The first electron miniband of a CdZnSe/ZnSe superlattice with eight layers in 33 nm

At zero in-plane momentum, an electron's envelope u(z) has H = −(d/dz) p (d/dz) + V, with p = (38.1/m) meV nm² for a relative mass m. These model layers repeat without end:

layer | material | d (nm) | V (meV) | m
1 | ZnSe | 1.5 | 250 | 0.16
2 | Cd0.3Zn0.7Se | 6 | 0 | 0.14
3 | ZnSe | 1.5 | 250 | 0.16
4 | Cd0.3Zn0.7Se | 7 | 0 | 0.14
5 | ZnSe | 2 | 250 | 0.16
6 | Cd0.3Zn0.7Se | 6 | 0 | 0.14
7 | ZnSe | 2 | 250 | 0.16
8 | Cd0.3Zn0.7Se | 7 | 0 | 0.14

Enclose miniband 1 for all Bloch vectors, in meV.

All bounds are rounded outwards (lower ones down, upper ones up). Widths, gaps and percentages come from the printed bounds.

A free (Neumann) cut lets u jump, so it can only lower the levels. A hard (Dirichlet) one forces u = 0, and can only raise them. Neither leaves any dependence on the Bloch vector. Cutting all eight interfaces leaves boxes with levels V + p(jπ/d)², from j = 0 if free and j = 1 if hard. Here p ≈ 238.13, 272, 238.13, 272, 238.13, 272, 238.13, 272 and pπ²/d² ≈ 1045, 74.6, 1045, 54.8, 588, 74.6, 588, 54.8. Rounded outwards, the free levels start 0, 0 and the hard ones 55, 55.

Cutting through the middles of layers 1, 3, 5 and 7 leaves four wells.

between layers | lowest free levels ≥ | lowest hard levels ≤
1 and 3 | 30.22 | 48.53
3 and 5 | 25.91, 103.06 | 36.48, 145.86
5 and 7 | 33.59 | 45.04
7 and 1 | 25.91, 103.06 | 36.48, 145.86

Sorted, these put miniband 1 in [25.91, 36.48] and miniband 2 above 25.91, which doesn't separate them.

Each level is certified by a count. A layer's solution with end values u and w gives ⟨H − E⟩ = a(u² + w²) − 2buw, where q = √(|E − V|/p), a = pq cot qd and b = pq/sin qd (hyperbolic if E < V). Adding these forms gives an exact Schur complement, a cyclic matrix in which neighbouring interfaces couple by −b (the last by +b if u is antiperiodic). So the levels below E number Σ ⌊qd/π⌋, over layers with E > V, plus that matrix's negative pivots (Wittrick–Williams).

By Floquet theory the bottom of miniband 1 is the first periodic level. At E = 27.69, with p and q unrounded in the later columns:

layer | E − V | q | qd | a | b
1 | −222.31 | 0.9662 | 1.449 | 256.913 | 114.311
2 | 27.69 | 0.3190 | 1.914 | −31.009 | 92.180
3 | −222.31 | 0.9662 | 1.449 | 256.913 | 114.311
4 | 27.69 | 0.3190 | 2.233 | −67.659 | 110.061
5 | −222.31 | 0.9662 | 1.932 | 239.936 | 68.056
6 | 27.69 | 0.3190 | 1.914 | −31.009 | 92.180
7 | −222.31 | 0.9662 | 1.932 | 239.936 | 68.056
8 | 27.69 | 0.3190 | 2.233 | −67.659 | 110.061

From the interface before layer 1, the diagonal is 189.254, 225.904, 225.904, 189.254, 172.277, 208.927, 208.927, 172.277 and the corner entry −110.061. These rounded entries have pivots 189, 157, 172, 113, 65.2, 138, 147, 0.54, of the same signs as the exact ones, so the count is 0 + 0 = 0 and the bottom is above 27.69.

The top of miniband 1 is the first antiperiodic level. At E = 28.27:

layer | E − V | q | qd | a | b
1 | −221.73 | 0.9650 | 1.447 | 256.686 | 114.403
2 | 28.27 | 0.3223 | 1.934 | −33.318 | 93.827
3 | −221.73 | 0.9650 | 1.447 | 256.686 | 114.403
4 | 28.27 | 0.3223 | 2.256 | −71.706 | 113.292
5 | −221.73 | 0.9650 | 1.930 | 239.673 | 68.146
6 | 28.27 | 0.3223 | 1.934 | −33.318 | 93.827
7 | −221.73 | 0.9650 | 1.930 | 239.673 | 68.146
8 | 28.27 | 0.3223 | 2.256 | −71.706 | 113.292

From the interface before layer 1, the diagonal is 184.980, 223.368, 223.368, 184.980, 167.967, 206.355, 206.355, 167.967 and the corner entry 113.292. These rounded entries have pivots 185, 153, 166, 106, 46.9, 107, 124, −0.81, of the same signs as the exact ones, so the count is 0 + 1 = 1 and the top is below 28.27.

Bisecting on the same count gives the levels for each choice of cut:

cut at | bottom ≥ | top ≤ | excess over the last row's width | time
every interface | 0 | 55 | 9617% | –
every barrier | 25.91 | 36.48 | 1767% | 0.3 s
middle of layer 1 only | 27.16 | 29.18 | 257% | 0.1 s on average
middle of layer 2 only | 27.69 | 29.64 | 245% | –
middle of layer 3 only | 27.16 | 29.18 | 257% | –
middle of layer 4 only | 27.24 | 28.89 | 192% | –
middle of layer 5 only | 27.23 | 28.51 | 126% | –
middle of layer 6 only | 27.696 | 28.262 | none to these digits | –
middle of layer 7 only | 27.23 | 28.51 | 126% | –
middle of layer 8 only | 27.24 | 28.89 | 192% | –
no cut | 27.696 | 28.262 | – | 0.1 s

The free cut in layer 1 loses about 0.54 at the bottom. Adding γu² just after it and subtracting γu² just before it changes nothing in the uncut crystal, but makes the bound 27.522 at γ = −14, 27.696 at γ = −29 and 27.143 at γ = −58 meV nm. These γ are chosen from the uncut crystal's edge state, as about half, once and twice its p(du/dz)/u ≈ −29.0 there.

With no cut, the bottom is also at most 27.697 and the top at least 28.261, so the width lies in [0.564, 0.566]. Miniband 2 starts in [29.638, 29.639], so the gap above lies in [1.376, 1.378].